Two strictly correlated electrons in a dome-shaped dot with a dome-shaped core

In the continuous plane, two electrons have a density ρ that is the sum of a part ∝ (1 − r²/4)³ for r < 2, holding 1, and a part ∝ (1 − r²/36)³ for r < 6, holding 1. Pairs at distance d repel with w = 1/d. V is the least mean repulsion of any plan, a joint distribution of the two positions with density ρ.

Bounds on the repulsion are rounded outwards (lower ones down, upper ones up). Gaps come from the printed numbers.

The distance is at most r₁ + r₂, with equality on opposite sides of the centre. Its mean is therefore at most ∫rρ ≈ 1·0.8127 + 1·(256/105) ≈ 3.251, and as w is falling and convex, V ≥ w(∫rρ) ≥ 0.307. Placing the second electron at −r₁ gives V ≤ ∫ρ/(4r) ≤ 0.610. Convexity also makes it best to match small radii with large ones, since swapping partners brings two distances closer together whenever one pair has both larger radii. With N(r) the mean number within r, the optimal plan has N(r₁) = t and N(r₂) = 2 − t, for t uniform in (0, 1). The two radii meet at r = 1.22.

To bound its energy, cut t into K equal slices. Since w is convex, a pair's mean repulsion in a slice is at least w at its mean distance (Jensen), and at most the chord of w there, drawn across all distances that the positions' ranges allow (w at the least, if they are unbounded). For K = 5, with the chords from unrounded radii:
t | inner radius | outer radius | mean distance | repulsion ≥ | ≤
0 to 0.2 | 0 to 0.438 | 3.45 to 6.00 | 0.28838 + 4.0654 | 0.2296 | 0.2491
0.2 to 0.4 | 0.438 to 0.644 | 2.71 to 3.45 | 0.5451 + 3.067 | 0.2768 | 0.2817
0.4 to 0.6 | 0.644 to 0.826 | 2.08 to 2.71 | 0.7356 + 2.394 | 0.3195 | 0.3251
0.6 to 0.8 | 0.826 to 1.01 | 1.52 to 2.08 | 0.9165 + 1.774 | 0.3716 | 0.3788
0.8 to 1 | 1.01 to 1.22 | 1.22 to 1.52 | 1.11103 + 1.35633 | 0.4052 | 0.4096

Averaging over the slices, with the last upper bound standing for V in gap/V:
K | V ≥ | V ≤ | gap/V | time
1 | 0.307 | 0.590 | 88% | <0.01 s
2 | 0.317 | 0.370 | 16% | <0.01 s
5 | 0.32054 | 0.32886 | 2.6% | <0.01 s
20 | 0.32117 | 0.32179 | 0.19% | 0.02 s
100 | 0.321229 | 0.321262 | 0.010% | 0.1 s
500 | 0.32123279 | 0.32123473 | 0.00060% | 0.4 s

The dual certificate is the Kantorovich potential u, with u′(r) = w′(r + f), where f is the partner's radius, and u(∞) = 0. Then u(r₁) + u(r₂) − w(d) is greatest on the plan, where it equals 0.641, so V = ∫ρu − 0.641. Uncertified values:
r | N(r) | f | w(r + f) | u(r) | u(f)
0.095 | 0.010 | 4.96 | 0.198 | 0.638 | 0.201
0.21 | 0.048 | 4.37 | 0.218 | 0.633 | 0.226
0.38 | 0.153 | 3.67 | 0.247 | 0.624 | 0.264
0.55 | 0.303 | 3.05 | 0.278 | 0.612 | 0.307
0.69 | 0.450 | 2.554 | 0.308 | 0.600 | 0.349
0.83 | 0.605 | 2.06 | 0.346 | 0.585 | 0.402
0.96 | 0.748 | 1.63 | 0.386 | 0.568 | 0.459
1.1 | 0.891 | 1.363 | 0.406 | 0.546 | 0.502
1.3 | 1.064 | 1.1478 | 0.409 | 0.512 | 0.538
1.8 | 1.313 | 0.904 | 0.370 | 0.435 | 0.576
2.7 | 1.595 | 0.648 | 0.299 | 0.336 | 0.604
3.7 | 1.853 | 0.373 | 0.246 | 0.263 | 0.624